O(3) quantum rotors on the stacked honeycomb lattice

Each site of the infinite stacked honeycomb lattice (honeycomb layers directly above one another) has a unit vector n with 3 components, whose squared angular momentum L² has levels l(l + 1). A site has 3 in-plane bonds and 2 interlayer bonds.
H = ½ Σ L_i² − Σ_in-plane n_i·n_j − 0.1 Σ_interlayer n_i·n_j.
Bound the ground-state energy per site, e.

Bounds are rounded outwards (lower ones down, upper ones up). Gaps come from the printed bounds.

Write the coupling as −1.6n·γn, where the matrix γ has 5/16 on in-plane bonds and 1/32 on interlayer bonds. Then −1 ≤ γ ≤ 1, and dropping L² gives e ≥ −1.6. Next give each bond the share |γ_ij| of its ends' kinetic energy. Its ground state is rotation invariant, and there it is |γ_ij| times the pendulum L² − 3.2 cos θ, with cos θ = n_i·n_j, which is tridiagonal on the zonal harmonics C_l, since cos θ C_l = ((l + 1)C_(l+1) + l C_(l−1))/(2l + 1). Its off-diagonal entries are negative, so putting any positive numbers in place of the C_l bounds it by the least ratio of a row's value to its C_l. Successive ratios C_l/C_(l−1) = 0.379, 0.184, 0.121, 1, 1, … give at least −1.213. The shares add up to ½ per site, so e ≥ −0.607.

Completing a square gives L_i² ≥ div F_i − F_i² for any tangent field F_i. For a matrix B = b(γ), let F_i be the part of (Bn)_i tangent to the sphere, and s = n_i·(Bn)_i. Then L_i² ≥ 2(B_ii − s) + s² − (Bn)_i², and s² − 2s ≥ −1. What is left of H is a quadratic form in unit vectors, which its extreme eigenvalue bounds, so
e ≥ tr b − 1/2 − ½ max(b² + 3.2γ),
with the trace taken per site and the maximum over −1 ≤ γ ≤ 1. Closed walks, with steps u = 5/16 and v = 1/32, give tr γ² = 3u² + 2v² = 151/512, tr γ⁴ = 15u⁴ + 36u²v² + 6v⁴ ≈ 0.146 and tr γ⁶ = 93u⁶ + 450u⁴v² + 270u²v⁴ + 20v⁶ ≈ 0.0908, while tr γ = tr γ³ = tr γ⁵ = 0.
b = 1.611 − 0.993γ has tr b = 1.611 and b² + 3.2γ = 2.595321 + 0.000554γ + 0.986049γ² ≤ 3.582, so e ≥ −0.680.
b = 1.81 − 1.01γ − 0.41γ² has tr b ≈ 1.68908 and b² + 3.2γ = 3.2761 − 0.4562γ − 0.4641γ² + 0.8282γ³ + 0.1681γ⁴ ≤ 3.353, so e ≥ −0.488.
b = 1.809 − 0.884γ − 0.402γ² − 0.253γ³ has tr b ≈ 1.69044 and b² + 3.2γ = 3.272481 + 0.001688γ − 0.67298γ² − 0.204618γ³ + 0.608908γ⁴ + 0.203412γ⁵ + 0.064009γ⁶ ≤ 3.2729, so e ≥ −0.447.
The spherical model's b = √(3.2 − 3.2γ) has tr b ≥ 1.7054 by Gauss quadrature, so e ≥ −0.395, which is the spin-wave energy less 1/2, but for rounding and the error of that quadrature.

From above, independent rotors with |ψ|² = exp(κ cos θ) have ⟨cos θ⟩ = m(κ) = coth κ − 1/κ and energy ¼κm − 1.6m². At κ = 2.7, m = 0.6387 and e ≤ −0.221. If |ψ|² is the distribution of the directions of correlated Gaussian vectors, the bound is only −0.186.

The table collects the lower bounds, by the degree of b. Gaps to −0.221 are relative to the best trial state's |e|, 0.221.
method | e ≥ | gap | seconds
single bonds | −0.607 | 175% | –
degree 1 | −0.680 | 208% | 0.005
degree 2 | −0.488 | 121% | 0.009
degree 3 | −0.447 | 102% | 0.01
degree 5 | −0.410 | 86% | 0.02
degree 8 | −0.399 | 81% | 0.07
square root | −0.395 | 79% | 0.1
So −0.395 ≤ e ≤ −0.221. Second-order perturbation theory gives −(3/2 × 1 + 0.01)/6 ≈ −0.252, which isn't excluded. Spin waves give −1.6 + 1.706 ≈ 0.11, above a trial state.

With N components, the coupling scaled as N(N − 1), and the better lower bound's gap relative to the size of the upper bound:
N | factor | e ≥ (bonds) | e ≥ (square root) | e ≤ | state | gap
2 | 1/3 | −0.211 | −0.167 | −0.085 | product | 96%
5 | 10/3 | −1.96 | −1.11 | −0.71 | Gaussian | 56%
9 | 12 | −6.87 | −3.57 | −2.80 | Gaussian | 28%
16 | 40 | −22.61 | −11.24 | −9.81 | Gaussian | 15%
32 | 496/3 | −92.69 | −44.77 | −41.81 | Gaussian | 7.1%